The order of the levels of a cored Dehnen halo

In the continuum in three dimensions, H = −½∇² + V(r) (ħ = 1, unit mass), with V(r) = −80(1 + 2r)/(1 + r)². A level's label starts with its number of radial nodes plus one. In what order do the lowest levels come, and how short a proof does each step have?

Bounds are rounded outwards (lower ones down, upper ones up), and each staircase's heights away from the curve that it bounds, sometimes with an extra margin. Gaps between levels come from the printed numbers.

At a fixed energy ε, w = √r times the radial function obeys w″ = Qw in the variable ln r, with Q = (ℓ + ½)² + 2r²(V − ε). By Sturm's theorem its zeros count the sector's levels below ε, and raising Q can only remove zeros. So a staircase above Q can prove that one level is below ε, and a staircase below Q that the next is above. The table lists consecutive levels from a validated integration, with the running number of states, not counting spin. It then gives the gap to the next level, between the middles of their intervals and relative to the lower one's binding energy, a separating ε, and the fewest steps found for the two staircases, with at most 60 each and round radii.

level | E between | states | gap | ε | steps
1s | −67.55 and −67.54 | 1 | 9.6% | −64 | 6 + 3
1p | −61.09 and −61.08 | 4 | 7.3% | −59 | 8 + 10
2s | −56.64 and −56.63 | 5 | 1.9% | −55.9 | 45 + 29
1d | −55.57 and −55.56 | 10 | 6.3% | −54 | 9 + 10
2p | −52.09 and −52.08 | 13 | 2.5% | −51.2 | 28 + 19
1f | −50.78 and −50.77 | 20 | 4.1% | −50.2 | 19 + 23
3s | −48.712 and −48.711 | 21 | 1.5% | – | none found
2d | −47.973 and −47.972 | 26 | 2.9% | −47 | 21 + 15
1g | −46.58 and −46.57 | 35 | – | – | –

Three of these pairs of staircases are written out below. On a step of height ±k², let a be k times its length in ln r. Then y = w′/w becomes k(y + k tanh a)/(k + y tanh a) for +k², and k(y − k tan a)/(k + y tan a) for −k². A finite first step starts w at y = k, and the last step adds a zero if it's entered with y < −k. A wall is an infinitely high step, which starts w at zero or ends the count. Each row gives the radius where a step ends, its height (proved in interval arithmetic), a, the new y and the zeros so far. The proof itself uses unrounded a and y.

For 1p < −59, Q = 2.25 + 118r² − 160r²/(1 + r)² − 320r³/(1 + r)², and a staircase above Q must give at least one zero:
r | height | a | y | zeros
0.24 | 2.26 | – | 1.503 | 0
0.34 | 0.18 | 0.1478 | 1.030 | 0
0.43 | −1.41 | 0.2789 | 0.5528 | 0
0.53 | −2.84 | 0.3524 | −0.05968 | 0
0.82 | −4.15 | 0.8891 | −2.666 | 0
1 | 0.26 | 0.1012 | −5.532 | 0
1.35 | 21.94 | 1.406 | 29.31 | 1
∞ | wall | – | – | 1

For 2s > −59, Q = 0.25(1 + 2r − 167r² − 336r³ + 472r⁴)/(1 + r)², and a staircase below Q must give at most one zero:
r | height | a | y | zeros
0.051 | 0.14 | – | 0.3742 | 0
0.099 | −0.15 | 0.2569 | 0.2173 | 0
0.145 | −0.58 | 0.2906 | −0.009680 | 0
0.2 | −1.26 | 0.3610 | −0.4349 | 0
0.26 | −2.13 | 0.3829 | −1.162 | 0
0.35 | −3.58 | 0.5624 | −3.843 | 0
0.94 | −7.06 | 2.625 | −1.281 | 1
1.1 | −3.67 | 0.3011 | −2.368 | 1
1.35 | 2.54 | 0.3264 | −3.509 | 1
∞ | 19.93 | – | k ≈ 4.464 | 1

For 1d < −54, Q = 6.25 + 108r² − 160r²/(1 + r)² − 320r³/(1 + r)², and a staircase above Q must give at least one zero:
r | height | a | y | zeros
0.35 | 6.26 | – | 2.502 | 0
0.47 | 1.2 | 0.3229 | 1.660 | 0
0.57 | −1.62 | 0.2455 | 1.011 | 0
0.68 | −3.79 | 0.3435 | 0.2652 | 0
1 | −5.67 | 0.9183 | −2.488 | 0
1.15 | −1.98 | 0.1967 | −4.275 | 0
1.35 | 7.72 | 0.4455 | −8.730 | 0
1.85 | 59.02 | 2.421 | 9.853 | 1
∞ | wall | – | – | 1

For 2p > −54, Q = 2.25 + 108r² − 160r²/(1 + r)² − 320r³/(1 + r)², and a staircase below Q must give at most one zero:
r | height | a | y | zeros
0.165 | 0.9 | – | 0.9487 | 0
0.24 | −0.5 | 0.2649 | 0.5548 | 0
0.31 | −1.9 | 0.3528 | 0.04123 | 0
0.37 | −3.3 | 0.3214 | −0.5594 | 0
0.43 | −4.7 | 0.3258 | −1.415 | 0
0.53 | −7 | 0.5532 | −4.553 | 0
1.15 | −11 | 2.569 | −1.282 | 1
1.3 | −6 | 0.3003 | −2.435 | 1
1.55 | 0.7 | 0.1472 | −4.024 | 1
∞ | 19.3 | – | k ≈ 4.393 | 1

For 2d < −47, Q = 6.25 + 94r² − 160r²/(1 + r)² − 320r³/(1 + r)², and a staircase above Q must give at least two zeros:
r | height | a | y | zeros
0.24 | 6.3 | – | 2.510 | 0
0.32 | 2.8 | 0.4814 | 1.950 | 0
0.38 | 0.5 | 0.1215 | 1.526 | 0
0.42 | −1.5 | 0.1226 | 1.193 | 0
0.46 | −2.9 | 0.1549 | 0.8352 | 0
0.5 | −4.3 | 0.1729 | 0.4420 | 0
0.55 | −5.8 | 0.2295 | −0.1158 | 0
0.6 | −7.6 | 0.2399 | −0.7983 | 0
0.64 | −9.4 | 0.1979 | −1.491 | 0
0.71 | −10.8 | 0.3411 | −3.167 | 0
1 | −13.1 | 1.240 | 8.863 | 1
1.25 | −19.7 | 0.9904 | 0.5176 | 1
1.35 | −17.8 | 0.3247 | −0.8668 | 1
1.45 | −14.6 | 0.2730 | −2.068 | 1
1.55 | −10.2 | 0.2130 | −3.208 | 1
1.65 | −4.5 | 0.1326 | −4.374 | 1
1.75 | 2.6 | 0.09488 | −5.678 | 1
1.9 | 16 | 0.3290 | −8.026 | 1
2.1 | 39 | 0.6250 | −15.89 | 1
2.6 | 124.3 | 2.381 | 12.29 | 2
∞ | wall | – | – | 2

For 1g > −47, Q = 20.25 + 94r² − 160r²/(1 + r)² − 320r³/(1 + r)², and a staircase below Q must give no zeros:
r | height | a | y | zeros
0.51 | 7.83 | – | 2.798 | 0
0.61 | 4.23 | 0.3682 | 2.381 | 0
0.68 | 1.85 | 0.1478 | 2.053 | 0
0.74 | −0.05 | 0.01891 | 1.746 | 0
0.8 | −1.77 | 0.1037 | 1.414 | 0
0.86 | −3.27 | 0.1308 | 1.067 | 0
0.92 | −4.52 | 0.1434 | 0.7085 | 0
0.99 | −5.63 | 0.1740 | 0.2769 | 0
1.3 | −6.53 | 0.6961 | −1.704 | 0
1.4 | −4.91 | 0.1642 | −2.374 | 0
1.5 | −2.4 | 0.1069 | −3.040 | 0
1.6 | 1.34 | 0.07471 | −3.673 | 0
1.75 | 6.4 | 0.2267 | −4.597 | 0
1.95 | 16.55 | 0.4402 | −5.473 | 0
∞ | 35.12 | – | k ≈ 5.926 | 0